Glauber dynamics of the Ising ferromagnet in a field on the ruby lattice 3.4.6.4

Every site of the ruby lattice 3.4.6.4 (each site has 2 hexagon bonds and 2 triangle bonds) has a spin + or −. A configuration's weight has a factor 3/2 per hexagon bond with equal spins, 5/4 per triangle bond with equal spins and 2 per +. At rate 1 each site is redrawn given the rest. Bound the generator's least nonzero decay rate Δ, for all large periodic systems whose sides are multiples of 6 cells.

All bounds and ranges are rounded outwards (lower limits down, upper ones up). The percentage width comes from the printed bounds.

Dobrushin's bound. A one-site difference between two coupled copies heals at rate 1. It spreads to a neighbour no faster than its influence, the total variation by which it changes that neighbour's law. So Δ ≥ 1 − Σ influence. Throughout, outside neighbours are treated as independent, even if shared or adjacent, which only adds cases. A site's law, as one neighbour (the partner) changes, with one row for each value of its odds:
other neighbours | odds +:− without the partner | P(+) if the partner is +, − | influence (decimals rounded up)
hexagon bond:
hexagon +, triangle ++ | 75:16 | 225/257, 25/33 | 1000/8481
hexagon +, triangle +− | 3:1 | 9/11, 2/3 | 5/33
hexagon +, triangle −− | 48:25 | 72/97, 32/57 | 1000/5529
hexagon −, triangle ++ | 25:12 | 25/33, 25/43 | 250/1419
hexagon −, triangle +− | 4:3 | 2/3, 8/17 | 10/51
hexagon −, triangle −− | 64:75 | 32/57, 128/353 | 0.1988
triangle bond:
hexagon ++, triangle + | 45:8 | 225/257, 9/11 | 162/2827
hexagon ++, triangle − | 18:5 | 9/11, 72/97 | 81/1067
hexagon +−, triangle + | 5:2 | 25/33, 2/3 | 1/11
hexagon +−, triangle − | 8:5 | 2/3, 32/57 | 2/19
hexagon −−, triangle + | 10:9 | 25/43, 8/17 | 81/731
hexagon −−, triangle − | 32:45 | 8/17, 128/353 | 648/6001
With the largest influences rounded up, 1 − (2·0.1988 + 2·81/731) gives Δ ≥ 0.380.

Pairs. Minus the generator is a sum H of projectors hₓ = 1 − (conditional average over site x), which commute unless adjacent, so H² ≥ H + Σ{h,h′} over bonds. Also {h,h′} ≥ −c(h + h′), with c the two sites' maximal correlation given the rest. The largest distinct values:
bond | their odds without each other | joint weights | c²
hexagon | 64:75, 64:75 | [[4096,3200], [3200,5625]] | 0.0395
triangle | 10:9, 10:9 | [[100,72], [72,81]] | 2916²/(172·153·172·153) = 6561/534361
So the largest c on each bond equals the largest influence, and this gains nothing on Dobrushin.

The coefficient of h may depend on the other sites, which h leaves alone. An exact check shows {h,h′} + ah + a′h′ ≥ 0 with these a, listed by the site's odds without its partner, for partner +, −:
hexagon bond: 75:16 → 0.19, 0.04; 3:1 → 0.2, 0.08; 48:25 → 0.23, 0.12; 25:12 → 0.24, 0.1; 4:3 → 0.26, 0.14; 64:75 → 0.28, 0.2
triangle bond: 45:8 → 0.08, 0.02; 18:5 → 0.1, 0.03; 32:45 → 0.19, 0.07; 5:2 → 0.12, 0.04; 8:5 → 0.14, 0.06; 10:9 → 0.17, 0.06
Over its bonds, a site's a add up, for example, to 2·0.2 + 0.02 + 0.1 = 0.52 amid hexagon ++, triangle +−; 0.04 + 0.24 + 2·0.12 = 0.52 amid hexagon +−, triangle ++; 0.08 + 0.26 + 0.04 + 0.14 = 0.52 amid hexagon +−, triangle +−; 2·0.23 + 2·0.03 = 0.52 amid hexagon ++, triangle −−; 0.12 + 0.28 + 2·0.06 = 0.52 amid hexagon +−, triangle −−; 2·0.1 + 2·0.17 = 0.54 amid hexagon −−, triangle ++; 2·0.14 + 0.19 + 0.06 = 0.53 amid hexagon −−, triangle +−. The largest possible sum is 0.54, so Δ ≥ 0.46.

Clusters. A semidefinite program shares the products in H² among the bonds and the connected sets of k sites, so that each set's Σb{h,h′} + Σah is ≥ 0 for every boundary. Then Δ ≥ 1 − Σa, summed over the sets that contain a site.
k | shapes | boundary cases | Δ ≥ (each a constant) | Δ ≥ (each a depends on the neighbours) | unknowns in the latter | seconds
2 | 2 | 42 | 0.380 | 0.494 | 24 | 0.03
3 | 3 | 259 | 0.393 | 0.519 | 100 | 0.4
4 | 7 | 1645 | 0.410 | 0.540 | 273 | 13
Without the positive products of non-neighbours, k = 4 gives 0.505.

Upper bound. Δ ≤ ⟨H²⟩/⟨H⟩ for any test function. Take Σεₓuₓ, with u = 1, −1 on +, − and ε of one sign. With dₓ = hₓuₓ, the ratio is 1 + 2Σ_bonds Re(ε*ε′)⟨dd′⟩/Σ_sites |ε|²⟨d²⟩. Each average lies between its extremes over all boundary conditions of a surrounding patch:
patch | ⟨d²⟩ | ⟨dd′⟩ hexagon | ⟨dd′⟩ triangle | Δ ≤
8 sites (0.01 s) | 0.581 to 0.765 | −0.132 to −0.079 | −0.07 to −0.0413 | 0.686
10 sites (0.01 s) | 0.59 to 0.73 | −0.122 to −0.081 | −0.0642 to −0.0425 | 0.662
14 sites (0.02 s) | 0.605 to 0.674 | −0.112 to −0.083 | −0.0576 to −0.0439 | 0.624
20 sites (0.4 s) | 0.61 to 0.647 | −0.0962 to −0.0867 | −0.0518 to −0.0452 | 0.593
Per cell, the last is 1 + (−12·0.0867 − 12·0.0452)/(6·0.647). So 0.540 ≤ Δ ≤ 0.593, a width of 8.9% of the upper bound.